Choosing operators to bound an ionization energy: two Si–H σ bonds of silanol with its H3–O–Si–H4 dihedral at 120°

Silanol (H₄OSi, SMILES O[SiH3]), turned about its O–Si bond so that the dihedral H3–O–Si–H4 is 120° (from 60°). Bond lengths in Å: Si–H4, Si–H6 1.46. We keep 4 electrons in 4 atom-centred combinations of RHF/6-31G* orbitals, and freeze the other 22. They are 1 = sp(Si→H4), 2 = s(H4), 3 = sp(Si→H6), 4 = s(H6).

Let a_p and b_p remove an up and a down electron from orbital p, and E_pq = a_p†a_q + b_p†b_q. Then H = Σ h_pq E_pq + ½ Σ (pq|rs) (E_pq E_rs − δ_qr E_ps) is defined by these rounded integrals, with h_pq = h_qp and (pq|rs) = (qp|rs) = (rs|pq). Any others are set to zero. That can drop small repulsion integrals. With that and the rounding, this H is only a model of the active space. Energies are in millihartree.
h11 = −1288, h22 = −1399, h33 = −1288, h44 = −1398, h12 = −338, h13 = −170, h14 = −9, h23 = −9, h24 = 2, h34 = −338
(11|11) = 480, (11|22) = 400, (11|33) = 385, (11|44) = 283, (22|22) = 782, (22|33) = 283, (22|44) = 216, (33|33) = 480, (33|44) = 400, (44|44) = 782
(12|12) = 15, (13|13) = 44, (14|14) = 5, (23|23) = 5, (34|34) = 15
(11|12) = 26, (11|13) = 29, (11|14) = 3, (11|23) = −5, (11|24) = −2, (11|34) = −4, (22|12) = 17, (22|13) = 24, (22|14) = 2, (22|23) = −22, (22|24) = 2, (22|34) = −7, (33|12) = −4, (33|13) = 29, (33|14) = −5, (33|23) = 3, (33|24) = −2, (33|34) = 26, (44|12) = −7, (44|13) = 24, (44|14) = −22, (44|23) = 2, (44|24) = 2, (44|34) = 17
(12|13) = 5, (12|23) = −2, (12|34) = −2, (13|14) = −5, (13|23) = −5, (13|24) = −2, (13|34) = 5, (14|34) = −2

Let E₁ be the lowest energy of this finite-basis H for 4 electrons with total spin 0 (sector 1), and E₂ that for 3 electrons with total spin 1/2 (sector 2), in the same orbitals. To bound E₂ − E₁ we need both energies from both sides. ⟨H⟩ is linear in the moments γ_pq = ⟨E_pq⟩ and Γ(pq|rs) = ⟨E_pq E_rs⟩ − δ_qr γ_ps, the spin-free one- and two-electron reduced density matrices (RDMs). As H is real, we can take the state to be real, with γ_pq = γ_qp and Γ(pq|rs) = Γ(rs|pq) = Γ(qp|sr). Minimizing ⟨H⟩ over all values of the moments that meet a chosen set of necessary conditions is a semidefinite program, and gives a lower bound (the variational 2-RDM method, or bootstrap).

Our operators are the excitations E_pq, the triplet excitations M_pq = √6 b_p†a_q, the singlet pairs S_pq = b_q a_p + b_p a_q, the triplet pairs T_pq = √6 a_q a_p, the hole pairs S† and T†, and c_p = √2 a_p and c†. The square roots only clear fractions. Averaging a state over all directions of its spin leaves γ and Γ unchanged, so we always do so, for trial states too. Then γ and Γ determine the averages of our operators' products. Normal ordering gives
⟨E_pq†E_rs⟩ = δ_pr γ_qs + Γ(qp|rs)
⟨M_pq†M_rs⟩ = 3δ_pr γ_qs − Γ(qp|rs) − 2Γ(qs|rp)
⟨S_pq†S_rs⟩ = Γ(pr|qs) + Γ(ps|qr)
⟨T_pq†T_rs⟩ = Γ(pr|qs) − Γ(ps|qr)
For holes, add 2δ_pq w_rs + 2δ_rs w_pq − δ_ps w_rq − δ_rq w_ps to each Γ(pq|rs), where w = δ − γ.

The N-representability conditions that we impose are:
- Sum rules, two for the number of electrons and one for the total spin: in sector 1, Σ γ_pp = 4, Σ_r Γ(pq|rr) = 3γ_pq and Σ_r Γ(pr|rq) = 0, and in sector 2, Σ γ_pp = 3, Σ_r Γ(pq|rr) = 2γ_pq and Σ Γ(pq|qp) = 0.
- Box bounds: 0 ≤ γ_pp ≤ 2, 0 ≤ Γ(pp|qq) ≤ 4, and any other γ is within ±1 and Γ within ±2.
- ⟨A†A⟩ ≥ 0 for each single operator A above.
- The square O†O has ⟨O†O⟩ ≥ 0 for every real combination O of the operators in a chosen basis, so that their moment matrix ⟨A†B⟩ is positive semidefinite. It has a block for each type of operator, and the constant 1 counts as type E. Complete blocks give the P (S, T), Q (S†, T†) and G (E, M) conditions.

This H is small enough to diagonalize, so we do that first. To make a trial state for each sector, we take the main kets of its exact lowest state, and optimize and round their amplitudes. Each trial state, which we don't normalize, gives an upper bound. In its kets, pq creates the singlet pair a_p†b_q† + a_q†b_p†, pp creates a_p†b_p†, and a lone p creates a_p†.
ψ₁ = 200|12 34⟩ + 200|12 44⟩ + 200|22 34⟩ + 197|22 44⟩ + 143|11 44⟩ + 143|22 33⟩ + 141|11 34⟩ + 141|12 33⟩ + 97|11 33⟩ − 24|11 24⟩ − 24|24 33⟩ + 21|14 22⟩ + 21|23 44⟩ − 14|11 23⟩ − 14|14 33⟩ + 11|13 22⟩ + 11|13 44⟩ − 4|11 22⟩ − 4|33 44⟩
Its energy is U₁ ≈ −4524.063, and its correlation energy, counted from the determinant of its most occupied natural orbitals, is 20. The orbitals hold 0.86, 1.14, 0.86 and 1.14 electrons.

ψ₂ = 50|12 4⟩ − 50|34 2⟩ + 46|11 4⟩ + 46|22 4⟩ − 46|33 2⟩ − 46|44 2⟩ + 34|12 3⟩ − 34|34 1⟩ + 32|22 3⟩ − 32|44 1⟩ + 30|11 3⟩ − 30|33 1⟩ − 11|14 2⟩ + 11|23 4⟩ − 7|13 2⟩ + 7|13 4⟩ − 3|11 2⟩ + 3|22 1⟩ + 3|33 4⟩ − 3|44 3⟩
Its energy is U₂ ≈ −4041.619, and its correlation energy, counted from the determinant of its most occupied natural orbitals, is 25. The orbitals hold 0.65, 0.85, 0.65 and 0.85 electrons. We also solve each sector with complete blocks beforehand, and use those bounds and the exact energies to decide when to stop.

Each sector's gap is its U minus its lower bound, a gain is a rise of that bound, and the window on E₂ − E₁ is the sum of the two gaps. We use one basis for both sectors. We start from an empty basis, and add 42 operators by a quick search in sector 1 that, after each solve, takes the candidate with the highest estimated gain per operator. That gives this basis:
Complete blocks: c†
Block E: all but E11, E14, E33, E41 and E42
Block M: M14, M22, M31, M34, M41, M42, M43, M44
Block S: all but S12, S22, S23 and S24
Block S†: all but S14†, S24†, S34† and S44†
Block T: T12, T23, T24
Block T†: T12†, T23†, T24†
The bounds are then −4531.95 and −4096.9.

At each step we look for single operators or groups of up to three that would rule out either sector's minimizer, and shortlist them by cheap estimates that use the trial states. We try each candidate by solving both sectors again, and keep the one that narrows the window most per operator. Those that we show or work through are picked afterwards: the winner, the best for each sector alone, and a sample that favours the better ones. We give each with the lowest eigenvalue that its block would have at each sector's minimizer. It can gain only where that is negative. Choices are made before rounding, and ties or very near ties are broken arbitrarily. Gains, losses and computed bounds follow from the rounded gaps, so a very small gain or loss shows as zero. Moments, matrix entries, weights and other diagnostics are each rounded from unrounded values, so they can disagree in the last digits, or show as zero when small. Numbers are computed in floating point unless they are called proved. Proved bounds are rounded outwards, and their differences come from the printed numbers. By the minimizer we mean the optimal moments, taken near their analytic centre if they aren't unique.

The dual solution is a certificate: it writes ⟨H⟩ as the bound plus nonnegative terms, such as weighted squares. A term's slack is its value in ψ, so the slacks add up to the gap and show where the bound, or ψ, falls short. In a tight certificate, an operator's square can therefore have a large weight only if the operator nearly annihilates ψ. A certificate's split into squares isn't unique, so squares that we quote in different places can come from different splits.

Step 1. The gaps are 7.89 and 55.3. We try 26 candidates, and show 8.
Sector 2. Terms with most slack, taking at most one from each block: the square of E44 + 0.69 E34 + 0.23 E13 − 1.35 + … with weight 115 has 12; the square of S11 + 0.77 S14 − 0.53 S33 − 0.37 S44 + … with weight 11 has 8.
The minimizer in sector 1 has Γ(14|32) = 0 (−0.47 in ψ₁; coefficient 0 in ⟨H⟩). For A = T14, B = T13 and C = T24,
⟨A†A⟩ = Γ(11|44) − Γ(14|41) = 1.44
⟨A†B⟩ = Γ(11|34) − Γ(13|41) = 1.25, ⟨B†B⟩ = Γ(11|33) − Γ(13|31) = 1.13
⟨A†C⟩ = Γ(12|44) − Γ(14|42) = 1.67, ⟨B†C⟩ = Γ(12|34) − Γ(14|32) = 0.95, ⟨C†C⟩ = Γ(22|44) − Γ(24|42) = 1.96
So O = A − 0.6B − 0.5C has ⟨O†O⟩ = −0.26, against 0.033 in ψ₁.
add | eigenvalue in sector 1 | in sector 2 | gain in sector 1 | in sector 2
E11 | −0.034 | −0.41 | 2.26 | 22.6
E41 | −0.19 | −0.22 | 0.38 | 6.7
M23 | −0.50 | −0.23 | 0.04 | 0.0
M32 | −0.47 | −0.49 | 0.56 | 10.0
S12 | −0.14 | −0.60 | 3.60 | 15.2
S14†, S34† | −0.11 | −0.46 | 2.12 | 3.3
S24† | −0.48 | −0.033 | 0.08 | 0.0
T13, T14 | −0.24 | −0.19 | 0.21 | 6.6
We keep E11, which counts the electrons in sp(Si→H4). The operator E11 − 0.9 E12 takes an electron from the antibonding combination of sp(Si→H4) and s(H4), φ1 − 0.9φ2 (where φ_p is orbital p), which holds only 0.03 electrons. So its square averages to only 0.048 in ψ₂, against 0.85 for E11 alone. The new certificate in sector 2 has E11 in the square of E11 − 0.46 E12 + 0.36 E22 − 0.33 E34 + …, with weight 62.

Step 2. The gaps are 5.63 and 32.7. We try 24 candidates, and show 8.
The minimizer in sector 2 has Γ(24|42) = −0.64 (−0.45 in ψ₂; coefficient 0 in ⟨H⟩), Γ(23|42) = −0.42 (−0.32 in ψ₂; coefficient 0 in ⟨H⟩), γ22 = 0.82, γ23 = 0.27, γ33 = 0.64, Γ(23|32) = −0.24, Γ(23|43) = 0.16, Γ(24|43) = 0.11 and Γ(34|43) = 0.30. For O = E42 + 0.6 E32 − 0.4 E43,
⟨O†O⟩ = [γ22 + Γ(24|42)] + 0.36[γ22 + Γ(23|32)] + 0.16[γ33 + Γ(34|43)] + 1.2Γ(23|42) − 0.8[γ23 + Γ(24|43)] − 0.48Γ(23|43) = 0.18 + 0.21 + 0.15 − 0.50 − 0.30 − 0.08 = −0.34, against 0.081 in ψ₂.
add | eigenvalue 1 | eigenvalue 2 | gain 1 | gain 2
E41 | −0.19 | −0.27 | 0.51 | 8.9
E41, E42 | −0.28 | −0.50 | 0.96 | 18.8
E42 | −0.12 | −0.29 | 0.40 | 6.9
M32 | −0.47 | −0.12 | 0.14 | 1.0
M33 | −0.020 | −0.23 | 0.55 | 7.8
S12 | −0.079 | −0.13 | 2.09 | 2.0
S24 | −0.48 | −0.43 | 0.00 | 3.0
T13, T34 | −0.16 | −0.28 | 0.01 | 5.4
We keep E41 and E42.

Step 3. The gaps are 4.67 and 13.94. We try 25 candidates, and show 8.
The minimizer in sector 2 has Γ(11|11) = 0.139 (0.20 in ψ₂), Γ(11|12) = 0.228, Γ(11|22) = 0.32 and Γ(12|21) = 0.31. For O = S11 − 0.7 S12,
⟨O†O⟩ = 2Γ(11|11) + 0.49[Γ(11|22) + Γ(12|21)] − 2.8Γ(11|12) = 0.278 + 0.309 − 0.638 = −0.051, against 0.0091 in ψ₂.
add | eigenvalue 1 | eigenvalue 2 | gain 1 | gain 2
E14 | −0.049 | −0.086 | 0.68 | 0.93
M11 | −0.016 | −0.027 | 1.02 | 0.65
M12 | −0.031 | −0.022 | 1.04 | 0.27
M24 | −0.031 | −0.035 | 0.14 | 0.68
M32 | −0.0054 | −0.067 | 0.08 | 0.92
M33 | −0.022 | −0.080 | 1.02 | 1.56
S12 | −0.081 | −0.083 | 1.88 | 2.73
T34 | −0.034 | −0.081 | 0.14 | 1.29
We keep S12, which takes a singlet pair from sp(Si→H4) and s(H4). The operator S12 − 1.1 S11 takes an electron from the antibonding combination of s(H4) and sp(Si→H4), φ2 − 1.1φ1, which holds only 0.03 electrons. So its square averages to only 0.0065 in ψ₂, against 0.58 for S12 alone. The new certificate in sector 2 has S12 in the square of S11 − 0.55 S12 − 0.24 S13 + 0.22 S33 + …, with weight 51.

Step 4. The gaps are 2.787 and 11.21. We try 26 candidates, and show 10.
The minimizer in sector 2 has γ44 = 0.865 (0.848 in ψ₂) and γ34 = 0.721 (0.714 in ψ₂; coefficient −676 in ⟨H⟩, counting every term with this moment). For A = S34†, B = S44† and C = S33†,
⟨A†A⟩ = 2 − γ33 − γ44 + Γ(33|44) + Γ(34|43) = 1.05
⟨A†B⟩ = −2γ34 + 2Γ(34|44) = −0.97, ⟨B†B⟩ = 4 − 4γ44 + 2Γ(44|44) = 0.94
⟨A†C⟩ = −2γ34 + 2Γ(33|34) = −0.98, ⟨B†C⟩ = 2Γ(34|34) = 0.38, ⟨C†C⟩ = 4 − 4γ33 + 2Γ(33|33) = 1.83
So O = A + 0.8B + 0.4C has ⟨O†O⟩ = −0.15, against 0.011 in ψ₂.
add | eigenvalue 1 | eigenvalue 2 | gain 1 | gain 2
M11 | −0.016 | −0.032 | 0.986 | 0.65
M12 | −0.026 | −0.016 | 0.723 | 0.12
M12, M33 | −0.041 | −0.029 | 1.208 | 0.66
M24, M32 | −0.030 | −0.084 | 0.114 | 1.50
M33 | −0.023 | −0.029 | 0.986 | 0.36
S22 | −0.016 | −0.070 | 0.640 | 3.66
S23, S24 | −0.013 | −0.042 | 0.124 | 0.81
S14† | −0.0082 | −0.0025 | 0.049 | 0.03
S34†, S44† | −0.017 | −0.14 | 0.648 | 2.28
S44† | −0.014 | −0.0069 | 0.030 | 0.17
We keep S22, which takes a singlet pair from s(H4). The operator S22 − 1.1 S12 takes an electron from the antibonding combination of s(H4) and sp(Si→H4), φ2 − 1.1φ1, which holds only 0.03 electrons. So its square averages to only 0.041 in ψ₂, against 0.41 for S22 alone. The new certificate in sector 2 has S22 in the square of S22 − 0.72 S12 − 0.11 S11 + 0.06 S14 + …, with weight 98.

Step 5. The gaps are 2.147 and 7.55. We try 23 candidates, and show 7.
The minimizer in sector 1 has Γ(14|23) = 0.042 (0.014 in ψ₁; coefficient 0 in ⟨H⟩). For A = T12† and B = T34†,
⟨A†A⟩ = 6 − 3γ11 − 3γ22 + Γ(11|22) − Γ(12|21) = 0.015
⟨A†B⟩ = Γ(13|24) − Γ(14|23) = −0.029, ⟨B†B⟩ = 6 − 3γ33 − 3γ44 + Γ(33|44) − Γ(34|43) = 0.016
So O = A + B has ⟨O†O⟩ = −0.027, against 0.0045 in ψ₁.
add | eigenvalue 1 | eigenvalue 2 | gain 1 | gain 2
E14 | −0.014 | −0.077 | 0.238 | 1.28
M12 | −0.020 | −0.031 | 0.356 | 0.51
M24 | −0.021 | −0.021 | 0.059 | 0.67
M33 | −0.018 | −0.075 | 0.702 | 1.41
S24 | −0.011 | −0.033 | 0.111 | 0.36
S34†, S44† | −0.015 | −0.10 | 0.513 | 1.45
T34† | −0.013 | 0.091 | 0.157 | 0.00
We keep M33, which flips the spin in sp(Si→H6). The operator M33 − 0.9 M34 takes an electron from the antibonding combination of sp(Si→H6) and s(H6), φ3 − 0.9φ4, which holds only 0.03 electrons. So its square averages to only 0.15 in ψ₂, against 1.4 for M33 alone. The new certificate in sector 2 has M33 in the square of M43 + 0.93 M33 − 0.7 M34 − 0.6 M44 + …, with weight 30, and its cross terms with M33 supply −119 of the coefficient −676 of γ34 in ⟨H⟩.

Step 6. The gaps are 1.445 and 6.14. We try 22 candidates, and show 10.
Sector 1. Slack in each block or other part of the certificate, leaving out any that rounds to zero: E 0.55, M 0.51, S 0.21, S† 0.14, T 0.04.
Sector 1. Terms with most slack: the square of M43 − 0.96 M44 − 0.9 M34 + 0.63 M33 + … with weight 54 has 0.33; the square of E32 − 0.75 E31 − 0.56 E13 + 0.51 E42 + … with weight 11 has 0.24.
Sector 1. The off-diagonal moments that lower the minimizer's energy most, relative to ψ₁, are Γ(13|31) = −0.387 (−0.362 in ψ₁; coefficient 44 in ⟨H⟩), Γ(13|13) = −0.014 (0.000 in ψ₁; coefficient 44 in ⟨H⟩), Γ(13|33) = 0.038 (0.042 in ψ₁; coefficient 58 in ⟨H⟩) and Γ(13|22) = 0.106 (0.110 in ψ₁; coefficient 48 in ⟨H⟩).
Sector 2. Terms with most slack: the square of E44 − 0.47 E43 − 0.47 E41 − 0.44 E31 + … with weight 58 has 1.0; the square of M43 − 0.7 M44 − 0.09 M42 + 0.07 M22 + … with weight 60 has 0.9.
The minimizer in sector 2 has Γ(14|42) = −0.360 (−0.32 in ψ₂; coefficient 0 in ⟨H⟩), Γ(13|41) = −0.123 (−0.146 in ψ₂; coefficient −10 in ⟨H⟩), Γ(13|42) = −0.208 (−0.224 in ψ₂; coefficient −4 in ⟨H⟩), γ33 = 0.644, γ34 = 0.706, γ44 = 0.847, Γ(13|31) = −0.066, Γ(14|41) = −0.207 and Γ(24|42) = −0.50. For O = E14 − 0.8 E13 + 0.5 E24,
⟨O†O⟩ = [γ44 + Γ(14|41)] + 0.64[γ33 + Γ(13|31)] + 0.25[γ44 + Γ(24|42)] − 1.6[γ34 + Γ(13|41)] + Γ(14|42) − 0.8Γ(13|42) = 0.640 + 0.370 + 0.087 − 0.933 − 0.360 + 0.166 = −0.030, against 0.046 in ψ₂.
add | eigenvalue 1 | eigenvalue 2 | gain 1 | gain 2
E14 | −0.012 | −0.066 | 0.128 | 1.44
M11, M21 | −0.029 | −0.073 | 0.380 | 1.62
M11, M21, M24 | −0.029 | −0.088 | 0.443 | 1.91
M12 | −0.014 | −0.031 | 0.050 | 0.41
M21 | −0.027 | −0.035 | 0.380 | 0.47
S24 | −0.0028 | −0.038 | 0.016 | 0.67
S14† | −0.0032 | −0.012 | 0.024 | 0.18
T13, T14, T34 | −0.018 | −0.034 | 0.140 | 1.01
T34 | −0.017 | −0.016 | 0.072 | 0.22
T34† | −0.017 | 0.035 | 0.075 | 0.00
We keep E14, which moves an electron from s(H6) to sp(Si→H4).

Step 7. The gaps are 1.317 and 4.70. We try 22 candidates, and show 10.
Sector 2. Slack by part: E 1.61, M 1.08, S 0.61, S† 0.77, T 0.63.
The minimizer in sector 2 has Γ(23|43) = 0.096 (0.111 in ψ₂; coefficient 0 in ⟨H⟩) and Γ(13|43) = 0.164 (0.155 in ψ₂; coefficient 10 in ⟨H⟩). For A = S14, B = S24 and C = S33,
⟨A†A⟩ = Γ(11|44) + Γ(14|41) = 0.3274
⟨A†B⟩ = Γ(12|44) + Γ(14|42) = 0.2429, ⟨B†B⟩ = Γ(22|44) + Γ(24|42) = 0.2066
⟨A†C⟩ = 2Γ(13|43) = 0.3271, ⟨B†C⟩ = 2Γ(23|43) = 0.1922, ⟨C†C⟩ = 2Γ(33|33) = 0.401
So O = A − 0.7B − 0.5C has ⟨O†O⟩ = −0.0037, against 0.0057 in ψ₂.
add | eigenvalue 1 | eigenvalue 2 | gain 1 | gain 2
M11 | 0 | −0.0062 | 0.000 | 0.25
M11, M12, M32 | −0.024 | −0.041 | 0.307 | 0.75
M21 | −0.028 | −0.010 | 0.348 | 0.08
M24 | −0.0065 | −0.0069 | 0.105 | 0.19
S23 | −0.0074 | −0.0092 | 0.082 | 0.22
S23, S24 | −0.0074 | −0.020 | 0.157 | 0.77
S24 | −0.0041 | −0.012 | 0.062 | 0.20
S14†, S34†, S44† | −0.019 | −0.030 | 0.212 | 0.54
T13 | −0.00019 | −0.0018 | 0.008 | 0.03
T34 | −0.0044 | −0.0082 | 0.023 | 0.18
We keep S23 and S24. The operator S23 − 0.9 S24 takes an electron from the antibonding combination of sp(Si→H6) and s(H6), φ3 − 0.9φ4, which holds only 0.03 electrons. So its square averages to only 0.039 in ψ₂, against 0.29 for S23 alone. The new certificate in sector 2 has S23 in the square of S23 − 0.56 S24 + 0.3 S44 − 0.27 S22 + …, with weight 38, and its cross terms with S23 supply −41 of the coefficient −44 of Γ(22|23) in ⟨H⟩.

Step 8. The gaps are 1.160 and 3.93. We try 19 candidates, and show 10.
Sector 2. Terms with most slack: the square of S12† + 0.77 S22† + 0.4 S11† + 0.1 S13† + … with weight 115 has 0.7; the square of M43 + 0.78 M33 − 0.66 M44 − 0.58 M34 + … with weight 39 has 0.7.
Sector 2. Off the diagonal, the energy is lowered most by γ34 = 0.7171 (0.7142 in ψ₂; coefficient −676 in ⟨H⟩), Γ(11|13) = 0.092 (0.106 in ψ₂; coefficient 58 in ⟨H⟩), Γ(13|13) = 0.001 (0.018 in ψ₂; coefficient 44 in ⟨H⟩) and Γ(11|12) = 0.228 (0.239 in ψ₂; coefficient 52 in ⟨H⟩).
The minimizer in sector 2 has γ44 = 0.852 (0.848 in ψ₂). For A = S34†, B = S44† and C = S33†,
⟨A†A⟩ = 2 − γ33 − γ44 + Γ(33|44) + Γ(34|43) = 1.088
⟨A†B⟩ = −2γ34 + 2Γ(34|44) = −0.945, ⟨B†B⟩ = 4 − 4γ44 + 2Γ(44|44) = 0.996
⟨A†C⟩ = −2γ34 + 2Γ(33|34) = −0.956, ⟨B†C⟩ = 2Γ(34|34) = 0.396, ⟨C†C⟩ = 4 − 4γ33 + 2Γ(33|33) = 1.78
So O = A + 0.8B + 0.4C has ⟨O†O⟩ = −0.013, against 0.011 in ψ₂.
add | eigenvalue 1 | eigenvalue 2 | gain 1 | gain 2
M11, M12, M32 | −0.022 | −0.021 | 0.306 | 0.74
M13 | −0.0024 | −0.0066 | 0.027 | 0.24
M21 | −0.025 | −0.0028 | 0.270 | 0.06
M32 | −0.00068 | −0.011 | 0.031 | 0.20
S14†, S24† | −0.0018 | −0.026 | 0.033 | 0.64
S24† | −0.0013 | −0.0010 | 0.031 | 0.06
S34†, S44† | −0.013 | −0.014 | 0.113 | 0.27
T14 | −0.0014 | −0.0038 | 0.068 | 0.08
T34 | −0.0041 | −0.0045 | 0.012 | 0.07
T34† | −0.0041 | 0.074 | 0.010 | 0.00
We keep M11, M12 and M32. To see why M31 and M32 go together, note that M31|11 4⟩ = M32|12 4⟩. These kets have amplitudes 46 and 50 in ψ₂, so they cancel in M31 − 0.92 M32. Its square averages to 0.11 in ψ₂, against 1.4 for M31 alone. The new certificate in sector 2 has M32 in the square of M11 − 0.96 M12 + 0.95 M41 − 0.8 M32 + 0.6 M31 + …, with weight 8.2.

Step 9. The gaps are 0.854 and 3.19. We try 16 candidates, and show 8.
The minimizer in sector 1 has Γ(12|43) = 0.969 (0.950 in ψ₁; coefficient −4 in ⟨H⟩) and Γ(12|23) = −0.0446 (−0.0416 in ψ₁; coefficient −4 in ⟨H⟩). For A = T12, B = T23 and C = T14,
⟨A†A⟩ = Γ(11|22) − Γ(12|21) = 0.0155
⟨A†B⟩ = Γ(12|23) − Γ(13|22) = −0.1503, ⟨B†B⟩ = Γ(22|33) − Γ(23|32) = 1.462
⟨A†C⟩ = Γ(11|24) − Γ(12|41) = −0.1398, ⟨B†C⟩ = Γ(12|43) − Γ(13|42) = 1.440, ⟨C†C⟩ = Γ(11|44) − Γ(14|41) = 1.459
So O = A + 0.3B − 0.2C has ⟨O†O⟩ = −0.0016, against 0.0019 in ψ₁.
add | eigenvalue 1 | eigenvalue 2 | gain 1 | gain 2
M21 | −0.013 | −0.0013 | 0.117 | 0.01
M24 | −0.0023 | −0.0049 | 0.043 | 0.30
S14† | −0.00021 | −0.000070 | 0.006 | 0.00
S34† | −0.014 | −0.00069 | 0.082 | 0.04
S34†, S44† | −0.016 | −0.020 | 0.189 | 0.30
S44† | −0.0010 | −0.00066 | 0.015 | 0.03
T14 | −0.0016 | −0.0021 | 0.056 | 0.09
T34† | −0.0038 | 0.069 | 0.013 | 0.00
We keep M24, which moves an electron from s(H6) to s(H4) and flips its spin.

Step 10. The gaps are 0.811 and 2.892. We try 16 candidates, and show 9.
Sector 1. Slack by part: E 0.31, M 0.34, S 0.08, S† 0.07, T 0.01.
Sector 2. Slack by part: E 0.89, M 0.76, S 0.36, S† 0.56, T 0.32.
Sector 2. Terms with most slack: the square of M43 − 0.86 M34 − 0.84 M44 + 0.79 M11 + … with weight 19 has 0.6; the square of S12† + 0.78 S22† + 0.39 S11† + 0.1 S13† + … with weight 102 has 0.6; the square of E22 − 0.96 E44 + 0.84 E31 − 0.48 E13 + … with weight 42 has 0.40.
Sector 2. Off the diagonal, the energy is lowered most by Γ(13|13) = 0.005 (0.018 in ψ₂; coefficient 44 in ⟨H⟩), Γ(11|13) = 0.097 (0.106 in ψ₂; coefficient 58 in ⟨H⟩) and Γ(33|34) = 0.234 (0.239 in ψ₂; coefficient 52 in ⟨H⟩).
The minimizer in sector 1 has Γ(12|43) = 0.969 (0.950 in ψ₁; coefficient −4 in ⟨H⟩) and Γ(13|42) = −0.470 (−0.478 in ψ₁; coefficient −4 in ⟨H⟩). For A = M21, B = M43, C = M22 and D = M44,
⟨A†A⟩ = 3γ11 − 2Γ(11|22) − Γ(12|21) = 0.8561
⟨A†B⟩ = −Γ(12|43) − 2Γ(13|42) = −0.0289, ⟨B†B⟩ = 3γ33 − 2Γ(33|44) − Γ(34|43) = 0.8595
⟨A†C⟩ = 3γ12 − 3Γ(12|22) = 1.2033, ⟨B†C⟩ = −Γ(22|34) − 2Γ(23|42) = −0.0004, ⟨C†C⟩ = 3γ22 − 3Γ(22|22) = 1.724
⟨A†D⟩ = −Γ(12|44) − 2Γ(14|42) = 0.0032, ⟨B†D⟩ = 3γ34 − 3Γ(34|44) = 1.2072, ⟨C†D⟩ = −Γ(22|44) − 2Γ(24|42) = 0.0221, ⟨D†D⟩ = 3γ44 − 3Γ(44|44) = 1.724
So O = A + B − 0.7C − 0.7D has ⟨O†O⟩ = −0.010, against 0.022 in ψ₁.
add | eigenvalue 1 | eigenvalue 2 | gain 1 | gain 2
M13 | −0.0022 | −0.0054 | 0.050 | 0.072
M21 | −0.014 | −0.0034 | 0.149 | 0.056
M23 | −0.0013 | −0.0019 | 0.037 | 0.052
S14† | −0.00022 | −0.000003 | 0.006 | 0.000
S14†, S34†, S44† | −0.013 | −0.016 | 0.154 | 0.297
T13 | −0.000071 | −0.0039 | 0.002 | 0.124
T14 | −0.00080 | −0.00047 | 0.032 | 0.018
T14, T34 | −0.0035 | −0.0067 | 0.032 | 0.171
T34† | −0.0020 | 0.066 | 0.004 | 0.000
We keep M21, which moves an electron from sp(Si→H4) to s(H4) and flips its spin. Note that M21|11 34⟩ = −M12|22 34⟩. These kets have amplitudes 141 and 200 in ψ₁, so they cancel in M21 + 0.7 M12. Its square averages to 0.023 in ψ₁, against 0.86 for M21 alone. The new certificate in sector 1 has M21 in the square of M12 + 0.92 M21 − 0.76 M44 − 0.5 M33 + …, with weight 22.

Step 11. The gaps are 0.662 and 2.836. We try 14 candidates, and show 6.
The minimizer in sector 1 has Γ(12|32) = 0.0053 (0.0038 in ψ₁; coefficient −4 in ⟨H⟩) and Γ(13|31) = −0.375 (−0.362 in ψ₁; coefficient 44 in ⟨H⟩). For A = S22†, B = S11†, C = S13† and D = S14†,
⟨A†A⟩ = 4 − 4γ22 + 2Γ(22|22) = 0.56751
⟨A†B⟩ = 2Γ(12|12) = 0.79552, ⟨B†B⟩ = 4 − 4γ11 + 2Γ(11|11) = 1.14293
⟨A†C⟩ = 2Γ(12|32) = 0.01064, ⟨B†C⟩ = −2γ13 + 2Γ(11|13) = −0.11552, ⟨C†C⟩ = 2 − γ11 − γ33 + Γ(11|33) + Γ(13|31) = 0.6305
⟨A†D⟩ = 2Γ(12|42) = −0.07360, ⟨B†D⟩ = −2γ14 + 2Γ(11|14) = 0.00770, ⟨C†D⟩ = −γ34 + Γ(11|34) + Γ(13|41) = −0.5572, ⟨D†D⟩ = 2 − γ11 − γ44 + Γ(11|44) + Γ(14|41) = 0.5128
So O = A − 0.73B − 0.35C − 0.23D has ⟨O†O⟩ = −0.00026, against 0.0010 in ψ₁.
add | eigenvalue 1 | eigenvalue 2 | gain 1 | gain 2
M23 | −0.0019 | −0.0032 | 0.060 | 0.046
S14† | −0.00054 | −0.000014 | 0.016 | 0.001
S14†, S24† | −0.0013 | −0.0054 | 0.078 | 0.130
S24† | −0.0013 | −0.00087 | 0.070 | 0.064
S24†, S34†, S44† | −0.011 | −0.019 | 0.222 | 0.452
S34†, S44† | −0.011 | −0.016 | 0.151 | 0.342
We keep S34† and S44†. Note that S44†|33 2⟩ = −S34†|34 2⟩. These kets have amplitudes −46 and −50 in ψ₂, so they cancel in S44† + 0.92 S34†. Its square averages to 0.20 in ψ₂, against 1.0 for S44† alone. The new certificate in sector 2 has S34† in the square of S34† + 0.82 S44† + 0.34 S33† + 0.27 S12† + …, with weight 24, and its cross terms with S34† supply −110 of the coefficient −676 of γ34 in ⟨H⟩.

Step 12. The gaps are 0.511 and 2.494. We try 10 candidates, and show 7.
The minimizer in sector 1 has Γ(14|23) = 0.025 (0.014 in ψ₁; coefficient 0 in ⟨H⟩). For A = T12† and B = T34†,
⟨A†A⟩ = 6 − 3γ11 − 3γ22 + Γ(11|22) − Γ(12|21) = 0.015
⟨A†B⟩ = Γ(13|24) − Γ(14|23) = −0.027, ⟨B†B⟩ = 6 − 3γ33 − 3γ44 + Γ(33|44) − Γ(34|43) = 0.016
So O = A + B has ⟨O†O⟩ = −0.023, against 0.0045 in ψ₁.
add | eigenvalue 1 | eigenvalue 2 | gain 1 | gain 2
M13 | −0.0030 | −0.0063 | 0.053 | 0.097
M23 | −0.0034 | −0.0023 | 0.092 | 0.052
S14†, S24† | −0.0022 | −0.014 | 0.079 | 0.447
T14 | −0.00095 | −0.000021 | 0.019 | 0.001
T34 | −0.012 | −0.0085 | 0.103 | 0.156
T14† | −0.000061 | 0.064 | 0.000 | 0.000
T34† | −0.012 | 0.065 | 0.101 | 0.000
We keep S14† and S24†.

With 18 operators added, the gaps are 0.432 and 2.047. We stop here, because little is left to gain in this way. Complete blocks would leave 0.320 and 1.711. This is what each of the earlier choices is now worth:
operators | loss in sector 1 if removed | in sector 2
E11 | 0.220 | 0.519
E41, E42 | 0.202 | 0.445
S12 | 0.291 | 1.63
S22 | 0.014 | 1.68
M33 | 0.000 | 0.115
E14 | 0.127 | 0.121
S23, S24 | 0.028 | 0.561
M11, M12, M32 | 0.097 | 0.402
M24 | 0.026 | 0.080
M21 | 0.212 | 0.198
S34†, S44† | 0.152 | 0.659

The sum-of-squares certificate for the conditions that we chose, rounded to rational numbers and verified in exact arithmetic, proves E₁ ≥ −4524.495. These are some of its main squares:
weight | operator | slack
296 | E22 + 0.64 E11 + 0.26 E31 − 1.71 + … | 0.115
134 | M33 + 0.7 M44 + 0.39 M22 − 0.38 M21 + … | 0.102
120 | S12† + 0.62 S11† + 0.55 S22† + 0.12 S13† + … | 0.022
67 | M44 + 0.71 M34 − 0.44 M43 + 0.37 M22 + … | 0.038

The sum-of-squares certificate for the conditions that we chose, rounded to rational numbers and verified in exact arithmetic, proves E₂ ≥ −4043.666. These are some of its main squares:
weight | operator | slack
148 | S44 − 0.75 S34 − 0.19 S33 + 0.13 S14 + … | 0.02
139 | S22 − 0.69 S12 − 0.24 S11 + 0.06 S23 + … | 0.04
82 | M43 − 0.72 M44 + 0.18 M31 − 0.17 M34 + … | 0.19
78 | S12† + 0.78 S22† + 0.38 S11† + 0.13 S34† + … | 0.40

With the trial states, we have proved −4524.495 ≤ E₁ ≤ −4524.062 and −4043.666 ≤ E₂ ≤ −4041.618, and so 480.396 ≤ E₂ − E₁ ≤ 482.877. In particular, sector 1 is the lower. This holds for this rounded H, and is not a bound for the real molecule. Our earlier diagonalization gave E₂ − E₁ ≈ 482.412.